Sturmian bounds for H₄³⁺ as a square

Nuclei 1–4, each of charge 1, are fixed in order around a square of side 2.5 about the origin of the xy plane, with 1 on the x axis. An electron in ℝ³, at distances r₁, …, r₄ from them, has H = −½Δ − 1/r₁ − 1/r₂ − 1/r₃ − 1/r₄ in atomic units. We enclose its ground energy E.

Bounds are rounded outwards (lower ones down, upper ones up). Gaps come from the printed bounds.

The point group D₄h makes all 4 sites equivalent. The table gives the distances Rᵢⱼ, the potential of the other charges Zⱼ, and ⟨H⟩ (rounded up) in each nucleus's own 1s orbital. Distances, overlaps and matrices are shown rounded, but used unrounded.
site | to 1 | to 2 | to 3 | to 4 | Σ Zⱼ/Rᵢⱼ | 1s energy
1 | 0 | 2.5 | 3.54 | 2.5 | 1.08 | −1.56
Site 1 gives E ≤ −1.56, and merging all 4 units of charge gives E ≥ −8.

In the inner product of −½Δ + k²/2, k/rᵢ = Σₙ Pᵢₙ/n, where Pᵢₙ projects on the n² Sturmians of shell n about site i (hydrogen orbitals, all with exponent k). So H ≥ −k²/2 exactly when K = Σ ZᵢPᵢₙ/n is at most k (Birman–Schwinger). Past shell N, replacing 1/n by 1/(N+1) raises K and gives a lower bound on E, while replacing it by 0 gives an upper bound. As Σₙ Pᵢₙ = 1, either leaves a finite matrix.

For N = 1, K ≤ 2 + ½Σ ZᵢPᵢ₁, and that sum's nonzero eigenvalues are those of Mᵢⱼ = S(Rᵢⱼ)Zⱼ, with the overlap S(R) = (1+kR)e^(−kR). For a positive v, the top one lies between the least and greatest (Mv)ᵢ/vᵢ (Collatz–Wielandt). At k = 2.55, S(2.5) = 0.013 and S(3.54) = 0.0012. Each row sums to 1 + 2×0.013 + 0.0012, which unrounded is at most 1.027. So K ≤ 2 + 1.027/2 ≤ 2.55, and E ≥ −3.25125.
For the upper bound, K ≥ Σ ZᵢPᵢ₁. At k = 1.33, S(2.5) = 0.156 and S(3.54) = 0.052. Each row sums to 1 + 2×0.156 + 0.052, which unrounded is at least 1.362. So K reaches 1.362 ≥ 1.33, and E ≤ −0.88445.

For N = 2, K ≤ 4/3 + Σ Zᵢ(2Pᵢ₁/3 + Pᵢ₂/6). The ground state is positive, hence symmetric, which leaves 3 functions: the 1s, the 2s and the 2p that points away from the centroid, each summed over equivalent sites and divided by the root of their number. With w = kR, overlaps along a bond are e^(−w) times −2w²/3 (1s, 2s), 1+w−2w²/3+w³/3 (2s, 2s), 2w(1+w)/3 (1s, facing 2p), w(1+w−w²)/3 (2s, facing 2p), 1+w−w³/3 (parallel 2pσ) and 1+w+w²/3 (2pπ). At k = 2.1, let G be the Gram matrix, and d be 2.1 − 4/3 divided by 2Zᵢ/3 or Zᵢ/6. Then G ≤ diag(d) proves K ≤ k.
G | 1s | 2s | 2p | d
1s | 1.071 | −0.215 | −0.187 | 1.15
2s | −0.215 | 1.443 | 0.346 | 4.6
2p | −0.187 | 0.346 | 1.378 | 4.6
diag(d) − G has the positive pivots 0.0794, 2.58 and 2.50, so E ≥ −2.205.

More shells, with k tuned, give these bounds in interval arithmetic. Only functions invariant under D₄h are needed, as the ground state is positive.
N | functions | tail 4/(N+1) | lower | upper | gap/(−E) | time
1 | 1 | 2 | −3.17 | −0.90 | 125% | 20 ms
2 | 3 | 4/3 | −2.15 | −1.29 | 47% | 10 ms
3 | 7 | 1 | −1.91 | −1.63 | 15% | 20 ms
4 | 13 | 4/5 | −1.857 | −1.770 | 4.8% | 20 ms
6 | 34 | 4/7 | −1.835 | −1.807 | 1.5% | 20 ms
8 | 70 | 4/9 | −1.829 | −1.815 | 0.77% | 30 ms
12 | 203 | 4/13 | −1.8255 | −1.8213 | 0.23% | 0.1 s
16 | 444 | 4/17 | −1.8247 | −1.8227 | 0.11% | 0.4 s
20 | 825 | 4/21 | −1.8243 | −1.8231 | 0.066% | 1.6 s
From N = 12 to 20 the gap falls like N^−2.5. The upper bound passes site 1's −1.56 by N = 3. An uncertified Ritz calculation in 208 Gaussians gives −1.8238.

A cut only misprices the weight beyond it. Here, uncertified, are the N = 20 trial state's weights ⟨Pᵢₙ⟩ in percent, the Gaussians' ⟨1/rᵢ⟩ = −∂E/∂Zᵢ, and the same derivative of the N = 2 lower bound.
site | n=1 | 2 | 3 | 4 | 5 | n>5 | ⟨1/rᵢ⟩ | at N=2
1 | 20.3 | 24.6 | 28.0 | 16.9 | 4.3 | 5.9 | 0.577 | 0.908
So ⟨−½Δ⟩ ≈ −1.824 + 4×0.577 ≈ 0.48.

Multiplying every length by t, at N = 20, with the nuclear repulsion U ≥ 2.165/t:
t | E | gap/(−E) | E + U at least
0.25 | [−4.42392, −4.42346] | 0.010% | 4.23
0.5 | [−2.95846, −2.95790] | 0.019% | 1.37
0.75 | [−2.24562, −2.24483] | 0.035% | 0.641
1 | [−1.8243, −1.8231] | 0.066% | 0.340
1.25 | [−1.5472, −1.5455] | 0.11% | 0.184
1.5 | [−1.3527, −1.3504] | 0.17% | 0.0906
2 | [−1.1045, −1.1001] | 0.40% | −0.0220
E rises with t (Lieb–Simon), so each row's lower bound holds out to the next, starting from −8 at t = 0. That keeps E + U above hydrogen's −0.5 for all t ≤ 2.